A particle in a convex quadrilateral

The vertices are A(0, 0), B(8, 2), C(3, 3) and D(1, 2). Bound the lowest eigenvalue λ of the continuum −∇² with hard walls.

Bounds are rounded outwards (lower ones down, upper ones up), and mean energies are rounded up. Gaps and errors come from the printed bounds.

Each side has a linear function d that vanishes on it, and a point's distance from it is d/|∇d|.

side | function | length | value at (3, 2) | length/distance
AB | d₁ = 4y − x | 2√17 | 5 | 34/5
BC | d₂ = 18 − x − 5y | √26 | 5 | 26/5
CD | d₃ = x + 3 − 2y | √5 | 2 | 5/2
DA | d₄ = 2x − y | √5 | 4 | 5/4

The area is S = 10.5, the perimeter P = 17.817, and the last column adds up to Q = 15.750. As 7d₁ + 2d₂ + 9d₃ = 63, the inradius is R ≤ 63/(7√17 + 2√26 + 9√5) ≤ 1.065. With j = 2.4048255… the first zero of J₀, the classical inequalities for convex regions give:

name | inequality | bound
Hersch | λ ≥ (π/2R)² | 2.175
Makai | λ ≥ (πP/4S)² | 1.776
Faber–Krahn | λ ≥ πj²/S | 1.730
Pólya–Szegő | λ ≤ j²Q/2S | 4.338
Pólya | λ ≤ (πP/2S)² | 7.105

Next, |∇ψ|² = (1/5)(∂xψ − 2∂yψ)² + (1/5)(2∂xψ + ∂yψ)². The longest chords in these directions are 1×(1, −2) (between C and (4, 1)) and (18/7)×(2, 1) (between A and (36/7, 18/7)). On a chord t×v, the squared derivative along v costs at least π²/t², so λ ≥ π²(1/5 + 49/1620) ≥ 2.272.

Barta's bound is the infimum of −∇²φ/φ for a positive φ. With φ = d₁ d₂^0.5 d₃^0.6 d₄^0.3 that ratio is

6.5/d₂² + 1.2/d₃² + 1.05/d₄² + 19/(d₁d₂) + 10.8/(d₁d₃) + 3.6/(d₁d₄) − 5.4/(d₂d₃) − 0.9/(d₂d₄) − 1.44/(d₃d₄).

Exact Bernstein coefficients on 18 triangles show it to be at least 1.87. At (2.9, 2), where d = (5.1, 5.1, 1.9, 3.8), it is 1.883. This bound is below Hersch's.

Crouzeix–Raviart elements prove λ₂ ≥ 4.73, so Temple's bound is mean − variance/(4.73 − mean). The trial states are d₁d₂d₃d₄ times a polynomial. The mean energy and variance below belong to the polynomial that is best for Temple, and Rayleigh's upper bound has its own.

degree | terms | mean | variance | Temple | Rayleigh | gap/Rayleigh | time
0 | 1 | 5.238 | 37.8 | no bound | 5.238 | – | 6 ms
1 | 3 | 3.677 | 6.94 | no bound | 3.571 | – | 7 ms
2 | 6 | 3.337 | 3.2637 | 0.994 | 3.222 | 69% | 10 ms
4 | 15 | 3.165 | 1.561 | 2.167 | 3.080 | 30% | 20 ms
6 | 28 | 3.177 | 1.07 | 2.488 | 3.069 | 19% | 30 ms
8 | 45 | 3.192 | 0.894 | 2.610 | 3.0637 | 15% | 50 ms

Lehmann–Goerisch with 636 quintic finite-element functions gives 3.061099 ≤ λ ≤ 3.061102. Measured from the latter, Temple's error at degree 8 is about 170 times Rayleigh's. At D, with 143.1°, ψ grows as r^1.26, but these polynomials as r².